Band minimum with Rashba spin–orbit coupling and a Zeeman term, in a hexagonal lattice with plane group p6

A spin-½ particle in the infinite plane has H = p² + 0.3 p₁σy − 0.3 p₂σx + 0.05 σz + V, where p₁ and p₂ are the components of −i∇ along ∇x and across it (on the side of ∇y), and

V = 0.5 C₁ + 0.8 C₂ + 0.8 C₃
C₁ = cos(2x − y) + cos(x − 2y) + cos(x + y)
C₂ = cos 2x + cos 2y + cos(2x − 2y)
C₃ = cos(3x − y) + cos(2x − 3y) + cos(x + 2y)

The coordinates are the phases bᵢ·r of the cell's reciprocal basis, so ∇² = ∂x² + ∂x∂y + ∂y², with energies in units of ħ²b₁²/2m. Reciprocal vectors G = (h, j) have integer entries, and |G|² = h² + hj + j². Bound its least energy E₁ over all Bloch vectors.

Bounds are rounded outwards (lower ones down, upper ones up), and squared distances are rounded up. Percentages come from the printed numbers.

Term by term V ≥ −(0.5×3 + 0.8×3 + 0.8×3) = −6.3, and subdividing the cell proves V ≥ v = −2.49. First bound E₀, the least energy of p² + V, whose eigenfunction is positive and so fully symmetric.

function | t = p² | mean square
f₁ = 1 | 0 | 1
f₂ = cos x + cos y + cos(x − y) | 1 | 3/2
f₃ = cos(2x − y) + cos(x − 2y) + cos(x + y) | 3 | 3/2
f₄ = cos 2x + cos 2y + cos(2x − 2y) | 4 | 3/2
f₅ = cos(3x − y) + cos(2x − 3y) + cos(x + 2y) | 7 | 3/2
f₆ = cos(3x − 2y) + cos(2x + y) + cos(x − 3y) | 7 | 3/2
f₇ = cos 3x + cos 3y + cos(3x − 3y) | 9 | 3/2
f₈ = cos(4x − 2y) + cos(2x − 4y) + cos(2x + 2y) | 12 | 3/2
f₉ = cos(4x − y) + cos(3x − 4y) + cos(x + 3y) | 13 | 3/2
f₁₀ = cos(4x − 3y) + cos(3x + y) + cos(x − 4y) | 13 | 3/2
f₁₁ = cos 4x + cos 4y + cos(4x − 4y) | 16 | 3/2
f₁₂ = cos(5x − 3y) + cos(3x + 2y) + cos(2x − 5y) | 19 | 3/2
f₁₃ = cos(5x − y) + cos(4x − 5y) + cos(x + 4y) | 21 | 3/2

C₁f₁ = f₃
C₂f₁ = f₄
C₃f₁ = f₅
Vf₁ = 0.5 f₃ + 0.8 f₄ + 0.8 f₅
C₁f₄ = f₂ + (1/2) f₅ + (1/2) f₆ + (1/2) f₉ + (1/2) f₁₀
C₂f₄ = (3/2) f₁ + f₄ + f₈ + (1/2) f₁₁
C₃f₄ = (1/2) f₂ + (1/2) f₃ + (1/2) f₇ + (1/2) f₁₀ + (1/2) f₁₂ + (1/2) f₁₃
Vf₄ = 1.2 f₁ + 0.9 f₂ + 0.4 f₃ + 0.8 f₄ + 0.25 f₅ + 0.25 f₆ + 0.4 f₇ + 0.8 f₈ + 0.25 f₉ + 0.65 f₁₀ + 0.4 f₁₁ + 0.4 f₁₂ + 0.4 f₁₃

Orthogonal to f₁ and f₄, p² + V ≥ t + v ≥ 1 − 2.49 = −1.49. So E = −1.633 is a lower bound if the Schur complement of p² + V − E on f₁ and f₄ is nonnegative. Each other function lowers that by at most the product of its couplings over t + v − E, which leaves [[a, b], [b, c]], with
a = 1.633 − 0.375/2.143 − 0.96/6.143 ≥ 1.3017
c = 9.6495 − 1.215/0.143 − 0.24/2.143 − 0.1875/6.143 − 0.24/8.143 − 0.96/11.143 − 0.7275/12.143 − 0.24/15.143 − 0.24/18.143 − 0.24/20.143 ≥ 0.7939
|b| = |1.2 − 0.3/2.143 − 0.3/6.143| ≤ 1.0112
As a > 0 and ac ≥ b², E₀ ≥ −1.633. From above, f₁ + u f₄ has energy (2.4 u + 7.2 u²)/(1 + 1.5 u²), and u = −0.16 gives E₀ ≤ −0.192. More functions give −0.44469 ≤ E₀ ≤ −0.44468.

Without V the least energy is min [p² − √(0.09 p² + 0.0025)] = −0.05, so E₁ ≥ −2.5400. Multiplying the minimizing spinor plane wave by that eigenfunction gives E₁ ≤ E₀ − 0.05 ≤ −0.4946. Completing squares, H = (p₁ + 0.15σy)² + (p₂ − 0.15σx)² − 0.045 + 0.05σz + V. A gauge field, even a matrix one, can't bring the kinetic energy below that of the spinor's modulus, so this diamagnetic inequality gives E₁ ≥ E₀ − 0.045 − 0.05 ≥ −0.5397. Or give a share s of p² to the spin terms and the rest to V, and add the two parts' least energies. These rows include the best of s = 0.1, 0.2, …, 0.9:

s | spin part ≥ | lattice part ≥ | E₁ ≥
0.2 | −0.1181 | −0.5396 | −0.6577
0.4 | −0.0674 | −0.6769 | −0.7443

V's symmetries, with the spin turned to match, leave 1/6 of the zone, a triangle with corners Γ = (0, 0), K′ = (2/3, −1/3) and K = (1/3, 1/3). Keep 374 spinor waves, and use H ≥ p² − 0.3 |p| − 2.54 on the rest, with |p| ≥ |G| − max |k|, in a Schur complement at energy 0.4, to get a lower matrix. Cut the domain into cells, and let μ be the lower matrix's least eigenvalue at k, which is at most the lowest band there. For any point c, μ − |k − c|² is concave in k, so its least value at the corners bounds the whole cell. With rounded entries, eight triangles give E₁ ≥ −0.5104:

corners | μ there | c | squared distance to c | least difference
Γ, (1/6, −1/12), (1/12, 1/12) | −0.5063, −0.5009, −0.5009 | (0.06, 0) | 0.0036, 0.0095, 0.0095 | −0.5104
(1/12, 1/12), (1/6, −1/12), (1/6, 1/6) | −0.5009, −0.5009, −0.4792 | (0.16, 0) | 0.0065, 0.0065, 0.0290 | −0.5082
(1/6, −1/12), (1/3, −1/6), (1/6, 1/6) | −0.5009, −0.4792, −0.4792 | (0.17, 0) | 0.0073, 0.0273, 0.0273 | −0.5082
(1/6, 1/6), (1/3, −1/6), (1/3, 1/12) | −0.4792, −0.4792, −0.4552 | (0.25, 0) | 0.0209, 0.0209, 0.0209 | −0.5001
(1/6, 1/6), (1/3, 1/12), K | −0.4792, −0.4552, −0.4154 | (0.19, 0.19) | 0.0017, 0.0167, 0.0617 | −0.4809
(1/3, −1/6), (1/2, 0), (1/3, 1/12) | −0.4792, −0.4310, −0.4552 | (0.33, −0.09) | 0.0057, 0.0523, 0.0307 | −0.4859
(1/3, −1/6), K′, (1/2, 0) | −0.4792, −0.4154, −0.4310 | (0.37, −0.14) | 0.0031, 0.0681, 0.0547 | −0.4857
(1/3, 1/12), (1/2, 0), K | −0.4552, −0.4310, −0.4154 | (0.33, 0.13) | 0.0021, 0.0237, 0.0421 | −0.4575

Ritz's value at Γ gives E₁ ≤ −0.506224. The slack is the distance to the best upper bound, as a share of E₀ − E₁ ≈ 0.0615. Now bisect the worst cell repeatedly, each half keeping its parent's bound if that is better. Here the corner values and distances aren't rounded.

method | E₁ ≥ | slack | time
diamagnetic | −0.5397 | 54% | –
sharing, s = 0.2 | −0.6577 | 246% | –
one triangle | −0.5651 | 96% | 0.2 s
eight triangles | −0.5101 | 6.3% | 2.0 s
30 triangles | −0.506249 | 0.041% | 8.3 s

So −0.506249 ≤ E₁ ≤ −0.506224. The spin terms gain between 1.23 and 1.24 times what they do without V. At other couplings:

spin–orbit terms times | E₀ − E₁ | without V | a near-best k
0.5 | [0.0527, 0.0528] | 0.0500 | (0, 0)
1 | [0.0615, 0.0616] | 0.0500 | (0, 0)
1.5 | [0.0817, 0.0819] | 0.0630 | (0.16, 0.03)